Local energies of the spin-½ XXZ chain with a field along z and a field along x

Each site n ∈ ℤ has a spin Sₙ of length ½ (ħ = 1), and

H = Σₙ [−(SˣₙSˣₙ₊₁ + SʸₙSʸₙ₊₁) − 2 SᶻₙSᶻₙ₊₁ − 0.5 Sᶻₙ − 1.5 Sˣₙ].

Bound the ground-state energy per site, e, by Barta's inequality with Jastrow functions.

Bounds are rounded outwards (lower ones down, upper ones and ⟨H⟩ up), but a fraction's decimal after ≈ is rounded to the nearest. Gaps come from the printed bounds.

No off-diagonal element in the z basis is positive. The ground state is then nonnegative, so for any ψ > 0, e is an average of the local energy Hψ/ψ per site over configurations, and at least its minimum.

For ψ = 1 the local energy is −1.5 on the repeated pattern ↑, −1 on ↓, −0.75 on ↑↓, −5/6 on ↑↓↓ and −1.125 on ↑↑↑↓, and a search of all patterns finds nothing lower than −1.5.

For ψ = Πₙ u^(Sᶻₙ), lowering Sᶻₙ and raising Sᶻₙ₊₁ multiplies ψ by 1; lowering Sᶻₙ, by u⁻¹.

pattern | local energy | at u = 7/5
↑ | −0.75 − 0.75u⁻¹ | −1.2857
↓ | −0.25 − 0.75u | −1.3000
↑↓ | −0.375(u⁻¹ + u) | −0.7929
↑↑↓ | −0.25 − 0.5u⁻¹ − 0.25u | −0.9571
↑↓↓↓ | −0.125 − 0.1875u⁻¹ − 0.5625u | −1.0464

Each piece of the local energy depends on at most two consecutive spins, so a configuration is a path through overlapping words, and the lowest is a cycle. The table shows a few, including the lowest from a search of them all, the pattern ↓, so e ≥ −1.3. In units of 1/70, the pieces that depend on a word's last spin and on none later add up to −90 on ↑↑, −56 on ↑↓, −55 on ↓↑, −91 on ↓↓. Each is at least −91.

For ψ = Πₙ u^(Sᶻₙ) v^(2 SᶻₙSᶻₙ₊₁), lowering Sᶻₙ and raising Sᶻₙ₊₁ multiplies ψ by v^(−2Sᶻₙ₋₁ + 2Sᶻₙ₊₂); lowering Sᶻₙ, by u⁻¹ v^(−2Sᶻₙ₋₁ − 2Sᶻₙ₊₁).

pattern | local energy | at u = 16/11, v = 9/8
↑ | −0.75 − 0.75u⁻¹v⁻² | −1.1574
↓ | −0.25 − 0.75uv⁻² | −1.1120
↑↓ | 0.5 − 0.375(u⁻¹v² + uv²) − 0.5v² | −1.1494
↑↑↓ | −0.25 − 0.5u⁻¹ − 0.25uv² | −1.0540

With words of four spins, the search finds no cycle below the pattern ↑, so e ≥ −125/108 ≈ −1.1574.

A matrix-product state of bond dimension 8 gives e ≤ −1.097169. Each row below optimizes one factor for every product of z components of its type. The factors printed above were simplified, so a row of the same type can do better. A gap is the distance to −1.097169 as a fraction of |e| ≈ 1.097169.

products | factors | e ≥ | gap | some lowest patterns | ⟨H⟩ in ψ | time
one site | 1 | −1.291 | 18% | ↑, ↓ | −1.065 | 0.01 s
pairs, distance ≤ 1 | 2 | −1.148 | 4.6% | ↑, ↓, ↑↓ | −1.0936 | 0.01 s
pairs, distance ≤ 2 | 3 | −1.110 | 1.2% | ↑, ↓, ↑↑↓ | −1.09669 | 0.03 s
pairs, distance ≤ 3 | 4 | −1.1028 | 0.51% | ↑, ↓, ↑↓ | −1.09699 | 0.01 s
pairs, distance ≤ 4 | 5 | −1.1010 | 0.35% | ↑, ↓, ↑↑↑↓ | −1.09704 | 0.02 s
pairs, distance ≤ 5 | 6 | −1.1006 | 0.31% | ↑, ↓, ↑↑↑↓ | −1.09706 | 0.06 s
pairs, distance ≤ 6 | 7 | −1.1000 | 0.26% | ↓, ↑↑↑↓, ↑↑↑↑↓ | not computed | 0.2 s
degree ≤ 4, distance ≤ 4 | 15 | −1.09773 | 0.051% | ↑, ↓, ↑↓↓ | −1.09716 | 0.07 s
degree ≤ 4, distance ≤ 5 | 26 | −1.09733 | 0.015% | ↑, ↓, ↑↓ | −1.097169 | 0.3 s

So local energies and that state give −1.09733 ≤ e ≤ −1.097169. The lower bound comes from the optimized factors of the row “degree ≤ 4, distance ≤ 5”, by a separate certificate that is not printed. For comparison, locally translation-invariant density matrices on six spins give e ≥ −1.097226 (0.1 s), a gap of 0.000057, which is 2.8 times narrower than the 0.000161 of local energies. Altogether, with those density matrices, −1.097226 ≤ e ≤ −1.097169.